Lehmann's bounds on three ³B₂ levels of He₂H₃⁵⁺ (regular pentagon, R = 1.5 bohr)

Two electrons move in the continuum around fixed nuclei: He(1), He(2), H(1), H(2) and H(3) go round a regular pentagon of side R, where R = 1.5. In atomic units Ĥ = h₁ + h₂ + 1/r₁₂, with h = −∇²/2 − 2/r_He(1) − 2/r_He(2) − 1/r_H(1) − 1/r_H(2) − 1/r_H(3). Energies omit the nuclear repulsion, 2·1/1.5 + 2·2/1.5 + 4/1.5 + 1/2.427 + 4·2/2.427 ≈ 10.375. The point group is C2v, with He(1) at (0, 0.75, −0.74), H(1) at (0, −1.21, 0.69) and H(2) at (0, 0, 1.57) and the others placed by symmetry. In the sector ³B₂ (transforming like y), the levels are E₀ ≤ E₁ ≤ …, with each multiplet counted once. Enclose the lowest few together.

Energy bounds are rounded outwards (lower ones and ρ down, upper ones up), and certified gaps are rounded up. Heights above E₀ and their percentages come from the printed bounds.

The states of h below −1.61 are counted by the eigenvalues above 1 of its Birman–Schwinger kernel. Expanding that in 1425 Sturmians, with a bound on the rest, shows that eigenvalue number 16 is at most 0.975, so there are only 15: 7×a₁ + 4×b₂ + 3×b₁ + a₂. Gaussian orbitals |i⟩ approximate those, and 3×b₂ + 5×a₁ + a₂ + b₁ more allow for correlation. Bounds on their residuals prove h ≥ Σ eᵢ|i⟩⟨i| − 1.61(1 − P), where P projects on all 25. These are the main ones used below, with their radius about the centre of charge, their mean inverse distance from each kind of centre (which shows where they sit) and their e:

orbital | √⟨r²⟩ | ⟨1/r_He(1)⟩ | ⟨1/r_H(1)⟩ | ⟨1/r_H(2)⟩ | e
1a₁ | 1.15 | 1.35 | 0.58 | 0.46 | −5.192
1b₂ | 1.32 | 1.38 | 0.60 | 0.43 | −4.352
2a₁ | 1.49 | 0.64 | 0.81 | 0.96 | −3.721
2b₂ | 1.73 | 0.66 | 0.93 | 0.62 | −2.984
3a₁ | 1.9 | 0.58 | 0.62 | 0.90 | −2.623
4a₁ | 2.0 | 0.65 | 0.55 | 0.45 | −2.555
3b₂ | 2.7 | 0.54 | 0.41 | 0.33 | −2.002
4b₂ | 2.6 | 0.46 | 0.50 | 0.52 | −1.695

Without repulsion a configuration has its bare energy, the sum of its e. A state with an electron outside P is only known to lie above −5.192 − 1.61 = −6.802, a ceiling on every bound from these orbitals. Bazley's projection restores part of the repulsion: by Cauchy–Schwarz, 1/r₁₂ is at least the operator that is (Q r₁₂ Q)⁻¹ on a set Q of configurations and 0 elsewhere, so that replacement lowers every level.

Alone in Q, a configuration is lifted by 1/⟨r₁₂⟩, which is less than its true ⟨1/r₁₂⟩, while the others stay at their bare energies. The lowest few are:

sector | configuration | bare | ⟨r₁₂⟩ | bare + 1/⟨r₁₂⟩ | ⟨1/r₁₂⟩
³B₂ | 1a₁ 1b₂ | −5.192 − 4.352 = −9.544 | 1.767 | −8.98 | 0.637
³B₂ | 1a₁ 2b₂ | −5.192 − 2.984 = −8.176 | 2.088 | −7.70 | 0.552
³B₂ | 1b₂ 2a₁ | −4.352 − 3.721 = −8.073 | 2.054 | −7.59 | 0.557
³B₂ | 1a₁ 3b₂ | −5.192 − 2.002 = −7.194 | 2.573 | −6.81 | 0.464
³B₂ | 1b₂ 3a₁ | −4.352 − 2.623 = −6.975 | 2.313 | −6.54 | 0.515
³B₂ | 1b₂ 4a₁ | −4.352 − 2.555 = −6.907 | 2.227 | −6.46 | 0.568
³B₂ | 1a₁ 4b₂ | −5.192 − 1.695 = −6.887 | 2.854 | −6.54 | 0.426

That projection supplies a ρ ≤ Eₙ. Take the lowest n Ritz functions ψ of K correlated Gaussians, with upper bounds λ and residuals r = (Ĥ − λ)ψ. If their matrix of (Ĥ − x)(Ĥ − ρ) has k negative eigenvalues, then at least k levels lie between x and ρ, so Eₙ₋ₖ > x. That is Lehmann's bound. Even with half its kinetic energy, h is certified to stay above −7.9. So with T the electrons' kinetic energy and any s > 0, Ĥ + c ≥ (T + s)/2 for c = 15.8 + s/2. Dividing the product by Ĥ + c gives a weighted bound, in which (ρ + c)μ takes the place of ‖r‖² when x is near λ, for a certified μ ≥ 2⟨r|(T + s)⁻¹|r⟩. For comparison, "one by one" estimates the gap from applying that to single functions from the top down, each taking as its ρ the better of the result for the level above and Bazley's bound on it.

³B₂ has 12·7 (a₁⊗b₂) + 4·2 (b₁⊗a₂) = 92 configurations. With Q made from the lowest orbitals:

orbitals | size of Q | E₀ ≥ | E₁ ≥ | E₂ ≥ | E₃ ≥
2 | 1 | −8.979 | −8.176 | −8.073 | −7.194
3 | 2 | −8.977 | −8.176 | −7.584 | −7.194
4 | 4 | −8.974 | −7.700 | −7.570 | −7.194
6 | 6 | −8.971 | −7.700 | −7.558 | −7.194
9 | 11 | −8.958 | −7.695 | −7.555 | −7.194
15 | 31 | −8.951 | −7.683 | −7.545 | ceiling
20 | 56 | −8.942 | −7.675 | −7.539 | ceiling
25 | 92 | −8.932 | −7.665 | −7.529 | ceiling

Take n = 3, ρ = −6.802, s = 5 and c = 18.3. In brackets is each Ritz value's gap to its weighted lower bound, with both rounded outwards:

K | λ₀ | λ₁ | λ₂ | seconds
6 | −8.820 (1.704) | −7.485 (2.620) | −7.342 (2.379) | 0.4
12 | −8.878 (0.347) | −7.584 (1.161) | −7.448 (1.211) | 0.8
24 | −8.910 (0.102) | −7.630 (0.459) | −7.493 (0.565) | 2.0
48 | −8.917 (0.027) | −7.647 (0.113) | −7.510 (0.171) | 5.4
96 | −8.9190 (0.0076) | −7.651 (0.026) | −7.515 (0.031) | 19
192 | −8.91956 (0.00085) | −7.6519 (0.0042) | −7.5160 (0.0050) | 69

At K = 192, the certified gaps compare with the estimates from the matrix's diagonal alone:

level | ‖r‖²/(ρ − λ) | unweighted gap | μ(ρ + c)/(ρ − λ) | weighted gap | one by one
E₀ | 0.464/2.11756 ≈ 0.22 | 0.23 | 0.000155·11.498/2.11756 ≈ 0.00084 | 0.00085 | 0.0013
E₁ | 0.394/0.8499 ≈ 0.46 | 0.46 | 0.000300·11.498/0.8499 ≈ 0.0041 | 0.0042 | 0.025
E₂ | 0.418/0.7140 ≈ 0.59 | 0.59 | 0.000304·11.498/0.7140 ≈ 0.0049 | 0.0050 | 0.0049

level | leading configurations (uncertified) | best enclosure | height above E₀
E₀ | 1a₁ 1b₂ 99% | [−8.92041, −8.91956] | —
E₁ | 1a₁ 2b₂ 87%, 1b₂ 2a₁ 11% | [−7.6561, −7.6519] | [1.26346, 1.26851] (±0.20%)
E₂ | 1b₂ 2a₁ 87%, 1a₁ 2b₂ 11% | [−7.5210, −7.5160] | [1.39856, 1.40441] (±0.21%)